Barta bounds for the 5gφ level of an electron and the charges 3 and −2 at R = 8

An electron in ℝ³ has H = −½Δ − 3/r_A + 2/r_B in atomic units, with A and B fixed 8 apart. With ξ = (r_A+r_B)/8 and η = (r_B−r_A)/8, 5gφ is ρ³e^(3iφ)f(ξ)g(η), in cylindrical ρ and φ, where f has no node and g has one node. We enclose its energy E without any integral.

Bounds are rounded outwards (lower ones down, upper ones up). Gaps come from the printed bounds.

For E = −(1/32)p², 2r_Ar_B(H−E) acts on fg as the sum of
X = −(ξ²−1)∂² − 8ξ∂ + p²(ξ²−1) − 8ξ and Y = −(1−η²)∂² + 8η∂ + p²(1−η²) − 40η.
X's lowest eigenvalue α and Y's second β grow with p and cancel at 5gφ, so α + β ≥ 0 at some p proves E ≥ −(1/32)p². Barta's inequality, applied between the nodes, keeps them within the ranges of Xf/f and Yg/g for trial functions with the right numbers of nodes. These ratios have poles unless Xf and Yg vanish at the nodes.

From below, take p = 0.9457, t = (ξ−1)/(ξ+1) in [0,1), and f = (ξ+1)^(0.2297) e^(−0.9457ξ)h(t). Then Xf/f has the term (1.8914×4.2297 − 8)ξ ≥ 0.00005458, and the rest is −1.3533 − 0.7419t − [t(1−t)²h″ + (4 − 5.3234t − 2.4594t²)h′]/h. Put h = exp(∫v dt) with v = 0.0899. That makes the rest
−1.7129 − 0.2714t + 0.2373t² − 0.0081t³,
whose turning and end values are −1.7129 at t = 0, −1.7920 at 0.59 and −1.7550 at 1. Adding the ξ term's 0.00005458, α ≥ −1.792.
Put g = (η−0.5543)exp(∫v dη) with v = ℓ + (η−0.5543)(−0.6861 + 0.2197η), where ℓ ≈ 3.2006 has the least degree that makes Yg vanish at 0.5543. Then Yg/g = 0.8943 − 40η − 0.8943η² − (1−η²)(12.0148 − 5.3464η + 2.2261η² − 0.3550η³ + 0.0483η⁴) + 8η(3.5809 − 0.8079η + 0.2197η²) − (−12.9204 − 5.9617η + 1.3722η² − 0.4394η³), the last bracket coming from differentiating the factor (η−0.5543). That is
1.7999 − 0.0448η + 1.0591η² − 2.7945η³ + 2.1778η⁴ − 0.3550η⁵ + 0.0483η⁶,
whose turning and end values are 8.2794 at η = −1, 1.7994 at 0.02, 1.8252 at 0.37, 1.7965 at 0.74 and 1.8909 at 1. So β ≥ 1.796, α + β ≥ 0.004, and E ≥ −(1/32)(0.9457)² ≥ −0.027949. Here and below, coefficients are shown rounded, but each step and value uses the exact ones.

From above, take p = 0.933, and f = (ξ+1)^(0.287) e^(−0.933ξ)h(t). Then Xf/f has the term (1.866×4.287 − 8)ξ ≤ −0.000458, and the rest is −1.684 − 0.943t − [t(1−t)²h″ + (4 − 5.158t − 2.574t²)h′]/h. Put h = exp(∫v dt) with v = 0.122. That makes the rest
−2.172 − 0.329t + 0.344t² − 0.015t³,
whose turning and end values are −2.172 at t = 0, −2.252 at 0.49 and −2.172 at 1. Adding the ξ term's −0.000458, α ≤ −2.17.
Put g = (η−0.554)exp(∫v dη) with v = ℓ + (η−0.554)(−0.895 + 0.514η), where ℓ ≈ 3.197 has the least degree that makes Yg vanish at 0.554. Then Yg/g = 0.870 − 40η − 0.870η² − (1−η²)(12.459 − 7.686η + 5.188η² − 1.213η³ + 0.264η⁴) + 8η(3.693 − 1.180η + 0.514η²) − (−13.333 − 5.367η + 1.79η² − 1.028η³)
= 1.744 + 2.598η − 4.827η² − 1.333η³ + 4.924η⁴ − 1.213η⁵ + 0.264η⁶,
whose turning and end values are 2.053 at η = −1, −0.583 at −0.67, 2.092 at 0.28, 1.730 at 0.76 and 2.156 at 1. So β ≤ 2.16, α + β ≤ −0.01, and E ≤ −(1/32)(0.933)² ≤ −0.02720.

At p = 0.9457, α's floor −1.792 becomes −2.10 without the coefficient 0.0899. At p = 0.9457, β's floor 1.796 becomes −4.07 with the node 0.5543 at 0.5043, −3.89 with the node 0.5543 at 0.6043, 0.28 without the coefficient −0.6861 and 1.10 without the coefficient 0.2197. Without (ξ+1)^(0.2297), Xf/f would fall like −0.4344ξ and give no bound.

Tuning p, the nodes and the polynomials in the two exponents, of the listed degrees in t and η, gives these bounds on E. It starts from a fit to the finite-difference results below. The slack is how far the floors lie under α and β at the true p.
degrees | lower | upper | gap/(−E) | slack under α, β | time
0, 1 | −0.0304 | −0.0119 | 66% | 0.3, 1 | 40 ms
0, 2 | −0.0287 | −0.0238 | 18% | 0.3, 0.2 | 60 ms
1, 3 | −0.02794 | −0.02731 | 2.3% | 0.003, 0.03 | 80 ms
1, 4 | −0.02792 | −0.02774 | 0.65% | 0.003, 0.008 | 90 ms
2, 5 | −0.027896 | −0.027875 | 0.075% | 0.0002, 0.001 | 0.1 s
3, 7 | −0.02789353 | −0.02789258 | 0.0034% | 2×10⁻⁶, 9×10⁻⁵ | 0.1 s
4, 9 | −0.027893409 | −0.027893322 | 0.00031% | <10⁻⁶, 2×10⁻⁵ | 0.2 s

Finite differences, uncertified, give E ≈ −0.0278934 and α = −β ≈ −1.822, with g vanishing at η ≈ 0.555.